The ground-state spin of Ni₆Cr₄ as a 10-site fragment of the triangular lattice

Sites 1, 2, 4, 7, 9, 10 are Ni²⁺ (s = 1); sites 3, 5, 6, 8 are Cr³⁺ (s = 3/2). H = Σ J Sᵢ·Sⱼ over 13 bonds (model values, cm⁻¹):
J = 12 on 4–5, 6–7
J = 4 on 1–2, 3–5, 3–6, 5–6, 5–8, 6–8, 9–10
J = −4 on 1–3, 2–3, 8–9, 8–10
Without diagonalizing, which total spin from 0 to 12 has the least energy E(S)? M is the total Sᶻ.

Bounds are rounded outwards (lower ones down, upper ones up). Differences and the percentage come from the printed bounds.

Lieb–Mattis fails on the loop 1–2–3–1, with its 1 antiferromagnetic bond. A best collinear state turns 5, 6 down and frustrates 1–2, 5–6, 9–10, for an energy −113 + 2×17 = −79 and |M| = 6. A matrix-product state certifies E(4) ≤ −107.13. Any sector with a lower bound above that is out.

Split H − 16M into solvable pieces, whose minima add up to a lower bound. S(A) sums the spins on the sites A, and a ⊗ b → c gives the sizes of two spins and of their sum. M′ is a piece's own M:
  4 S₁·S₂ − 8M′ is least at 1 ⊗ 1 → 1: 4×(−1) − 8×1 = −12; likewise S₉·S₁₀
  −4 S₁·S₃ is least at 1 ⊗ 3/2 → 5/2: 4×(−1.5) = −6; likewise S₂·S₃, S₈·S₉ and S₈·S₁₀
  2 S₄·S₅ is least at 1 ⊗ 3/2 → 1/2: 2×(−2.5) = −5; likewise S₆·S₇
  4 S₅·S(3,4) − 8M′ is least at 3/2 ⊗ 5/2 → 1: 4×(−5.25) − 8×1 = −29; likewise S₅·S(4,8), S₆·S(3,7) and S₆·S(7,8)
  2 S₅·S(4,6) is least at 3/2 ⊗ 5/2 → 1: 2×(−5.25) = −10.5; likewise S₆·S(5,7)
Bonds in several pieces get their full J: 2×4 + 2×2 = 12 on 4–5; 2×2 = 4 on 5–6 (and bonds equivalent by symmetry). The pieces' fields total 8 on 1, 2, 9, 10; 2×8 = 16 on 3…8. The field missing on single spins costs at most 4×8×1 = 32. The sum is −2×12 − 4×6 − 2×5 − 4×29 − 2×10.5 − 32 = −227, so at M = S, E(S) ≥ −227 + 16S. That reaches −107.13 at S ≈ 7.49, and excludes S ≥ 8.

A moment bound minimizes ⟨H⟩ requiring only ⟨O†O⟩ ≥ 0 for spin polynomials O of a given degree (at degree 3, scalars and vectors on connected sites), and that S² acts as S(S+1) in the moments used. Optimality adds two facts about a sector's lowest state: ⟨[H, Sᵢ·Sⱼ×Sₖ]⟩ = 0, and ⟨[O, [H, O]]⟩ ≥ 0 for O = Σ c Sᵢ·Sⱼ. Certified bounds on E(S) (costs are for S = 4), with a dash where one wasn't run:
S | multiplets | degree 1 (13 moments, <0.1 s) ≥ | degree 2 (182, 0.1 s) ≥ | + optimality (182, 0.3 s) ≥ | + degree 3 (494, 0.6 s) ≥ | trial ≤
0 | 1220 | −111.73 | −93.31 | – | – | –
1 | 3321 | −117.16 | −98.63 | – | – | –
2 | 4551 | −124.00 | −104.49 | – | – | –
3 | 4733 | −131.25 | −107.01 | −106.97 | −105.75 | −105.65
4 | 4065 | −136.76 | −107.59 | −107.53 | −107.16 | −107.13
5 | 2964 | −140.23 | −106.22 | −106.14 | −104.96 | −104.75
6 | 1848 | −141.68 | −102.76 | – | – | –
7 | 981 | −141.15 | −93.87 | – | – | –
The spins not listed are already excluded.

Degree 1 removes none; degree 2 removes S = 0 to 3, 5, 6 and 7. E(4) is enclosed to 0.03 cm⁻¹ (0.028% of 107.13). So the ground state has S = 4, and not the collinear 6. The lowest level of another spin lies between −105.75 + 107.13 = 1.38 and −105.65 + 107.16 = 1.51 cm⁻¹ higher.

Uncertified mean ⟨Sᶻᵢ⟩ at M = S = 4 in the last relaxation (trial state in brackets): 0.50 (0.50) on {1,2,9,10}, 1.35 (1.35) on {3,8}, 0.57 (0.57) on {4,7}, −0.91 (−0.91) on {5,6}. Over all sites they add up to M, apart from rounding.